Temple and Schur bounds for Cr₆ as a closed ladder of 3 rungs with crossed diagonals

All 6 sites are Cr³⁺ (s = 3/2). H = Σ J Sᵢ·Sⱼ over 15 bonds (model values, cm⁻¹):
J = 16 on 1–5, 1–6, 2–4, 2–6, 3–4, 3–5
J = 14 on 2–5
J = 12 on 1–4, 3–6
J = 8 on 1–2, 1–3, 2–3, 4–6, 5–6
J = 7 on 4–5
Bound E(S), the lowest energy of total spin S, and find the ground state's spin.

Bounds are rounded outwards (lower ones down, upper ones up), and the squared elements w and the terms of Schur's sum are rounded up. Errors and differences come from the printed numbers.

With S(…) summing spins, H is H₀ = 8 S₁·S₃ + 8 S(1,3)·S₂ + 7 S₄·S₅ + 8 S(4,5)·S₆ + 16 S(1,2,3)·S(4,5,6) plus V = −4 S₁·S₄ − 2 S₂·S₅ − 4 S₃·S₆. If S(1,3), S(1,2,3), S(4,5) and S(4,5,6) have spins a, b, c and d, H₀ has Kambe's levels ε = −4 b(b+1) − 0.5 c(c+1) − 4 d(d+1) + 8 S(S+1) − 86.25. Piece by piece,
  −4 S₁·S₄ ≥ −4×(3/2)×(3/2) = −9
  −2 S₂·S₅ ≥ −2×(3/2)×(3/2) = −4.5
  −4 S₃·S₆ ≥ −4×(3/2)×(3/2) = −9
So V ≥ −9 − 4.5 − 9 = −22.5.

By Weyl, a sector's nth level is at least its nth ε − 22.5; ρ is this bound for n = 2. Its first Kambe state has ⟨H⟩ = η ≥ E, where each bond of V adds J × projection factors × the dot product of the groups it joins. V's squared elements w to other states follow from 6j symbols, and only nonzero ones are listed. Temple gives E ≥ η − Σw/(ρ − η) if η < ρ. The Schur complement gives E ≥ L if L < ρ and Σ w/(ε − 22.5 − L) ≤ η − L.

S = 0, 34 multiplets: (a, b, c, d) = (3, 9/2, 3, 9/2) at ε = −290.25, (2, 7/2, 3, 7/2) at −218.25, (3, 7/2, 3, 7/2) at −218.25, (2, 7/2, 2, 7/2) at −215.25, …
  η = −290.25 − 4×(1/3)×(1/3)×(−99/4) − 2×(1/3)×(1/3)×(−99/4) − 4×(1/3)×(1/3)×(−99/4) = −262.75, and ρ = −240.75.
  To (2, 7/2, 3, 7/2) at −218.25: w = (−4 − 2×4)²×15/64 = 33.75
  To (3, 7/2, 3, 7/2) at −218.25: w = (−4 + 2×2 + 2×4)²×5/64 = 5
  To (2, 7/2, 2, 7/2) at −215.25: w = 4²×45/64 = 11.25
  To (3, 7/2, 2, 7/2) at −215.25: w = (−4 − 2×2)²×15/64 = 15
  Temple: E ≥ −262.75 − 65/22 ≥ −265.71.
  Schur: L = −265.29 works, as 33.75/24.54 + 5/24.54 + 11.25/27.54 + 15/27.54 ≤ 1.376 + 0.204 + 0.409 + 0.545 = 2.534 ≤ 2.54.

S = 1, 90 multiplets: (a, b, c, d) = (3, 9/2, 3, 9/2) at ε = −274.25, (2, 7/2, 3, 9/2) at −238.25, (3, 7/2, 3, 9/2) at −238.25, (3, 9/2, 3, 7/2) at −238.25, …
  η = −274.25 − 4×(1/3)×(1/3)×(−95/4) − 2×(1/3)×(1/3)×(−95/4) − 4×(1/3)×(1/3)×(−95/4) = −8923/36, between −247.862 and −247.861, and ρ = −260.75.
  To (3, 7/2, 3, 9/2) at −238.25: w = (−4 + 2×2 − 4)²×11/324 < 0.5433
  To (3, 9/2, 3, 7/2) at −238.25: w = (−4 − 2 + 2×4)²×11/324 < 0.1359
  To (3, 9/2, 2, 7/2) at −235.25: w = (−4 + 2)²×11/108 < 0.4075
  To (2, 7/2, 3, 7/2) at −202.25: w = (−4 − 2×4)²×385/1728 < 32.09
  To (3, 7/2, 3, 7/2) at −202.25: w = (−4 + 2×2 + 2×4)²×385/5184 < 4.754
  To (2, 7/2, 2, 7/2) at −199.25: w = 4²×385/576 < 10.7
  To (3, 7/2, 2, 7/2) at −199.25: w = (−4 − 2×2)²×385/1728 < 14.26
  Temple fails, as η ≥ ρ.
  Schur: L = −260.82 works, as 0.5433/0.07 + 0.1359/0.07 + 0.4075/3.07 + 32.09/36.07 + 4.754/36.07 + 10.7/39.07 + 14.26/39.07 ≤ 7.762 + 1.942 + 0.133 + 0.89 + 0.132 + 0.274 + 0.365 = 11.498 ≤ 12.958.

S = 2, 120 multiplets: (a, b, c, d) = (3, 9/2, 3, 9/2) at ε = −242.25, (2, 7/2, 3, 9/2) at −206.25, (3, 7/2, 3, 9/2) at −206.25, (3, 9/2, 3, 7/2) at −206.25, …
  η = −242.25 − 4×(1/3)×(1/3)×(−87/4) − 2×(1/3)×(1/3)×(−87/4) − 4×(1/3)×(1/3)×(−87/4) = −2617/12, between −218.084 and −218.083, and ρ = −228.75.
  To (3, 7/2, 3, 9/2) at −206.25: w = (−4 + 2×2 − 4)²×7/72 < 1.556
  To (3, 9/2, 3, 7/2) at −206.25: w = (−4 − 2 + 2×4)²×7/72 < 0.3889
  To (3, 9/2, 2, 7/2) at −203.25: w = (−4 + 2)²×7/24 < 1.167
  To (2, 7/2, 3, 7/2) at −170.25: w = (−4 − 2×4)²×77/384 = 28.875
  To (3, 7/2, 3, 7/2) at −170.25: w = (−4 + 2×2 + 2×4)²×77/1152 < 4.278
  To (2, 7/2, 2, 7/2) at −167.25: w = 4²×77/128 = 9.625
  To (3, 7/2, 2, 7/2) at −167.25: w = (−4 − 2×2)²×77/384 < 12.84
  Temple fails, as η ≥ ρ.
  Schur: L = −228.97 works, as 1.556/0.22 + 0.3889/0.22 + 1.167/3.22 + 28.875/36.22 + 4.278/36.22 + 9.625/39.22 + 12.84/39.22 ≤ 7.073 + 1.768 + 0.363 + 0.798 + 0.119 + 0.246 + 0.328 = 10.695 ≤ 10.886.

Diagonalization certifies −263.77542 ≤ E(0) ≤ −263.77541. Errors from that upper end, relative to η − E ≈ −262.75 + 263.77541 = 1.02541, with Schur and Ritz keeping the lowest Kambe states exactly:
  Weyl: ≥ −312.75 (4776%)
  Temple: ≥ −265.71 (189%)
  1 state: ≥ −265.29 (148%), ≤ −262.75 (100%)
  3 states: ≥ −264.36 (57%), ≤ −263.37 (40%)
  5 states: ≥ −263.7841 (0.85%), ≤ −263.755 (2.0%)
  11 states: ≥ −263.7769 (0.15%), ≤ −263.7718 (0.35%)
  18 states: ≥ −263.77546 (<0.01%), ≤ −263.77526 (0.015%)

For other spins Weyl gives E(3) ≥ −216.75 from (3, 9/2, 3, 9/2), E(4) ≥ −152.75 from (3, 9/2, 3, 9/2), E(5) ≥ −72.75 from (3, 9/2, 3, 9/2), and no less for the rest. So S = 0 is lowest, by between −260.82 + 263.77541 = 2.95541 and −247.861 + 263.77542 = 15.91442 cm⁻¹.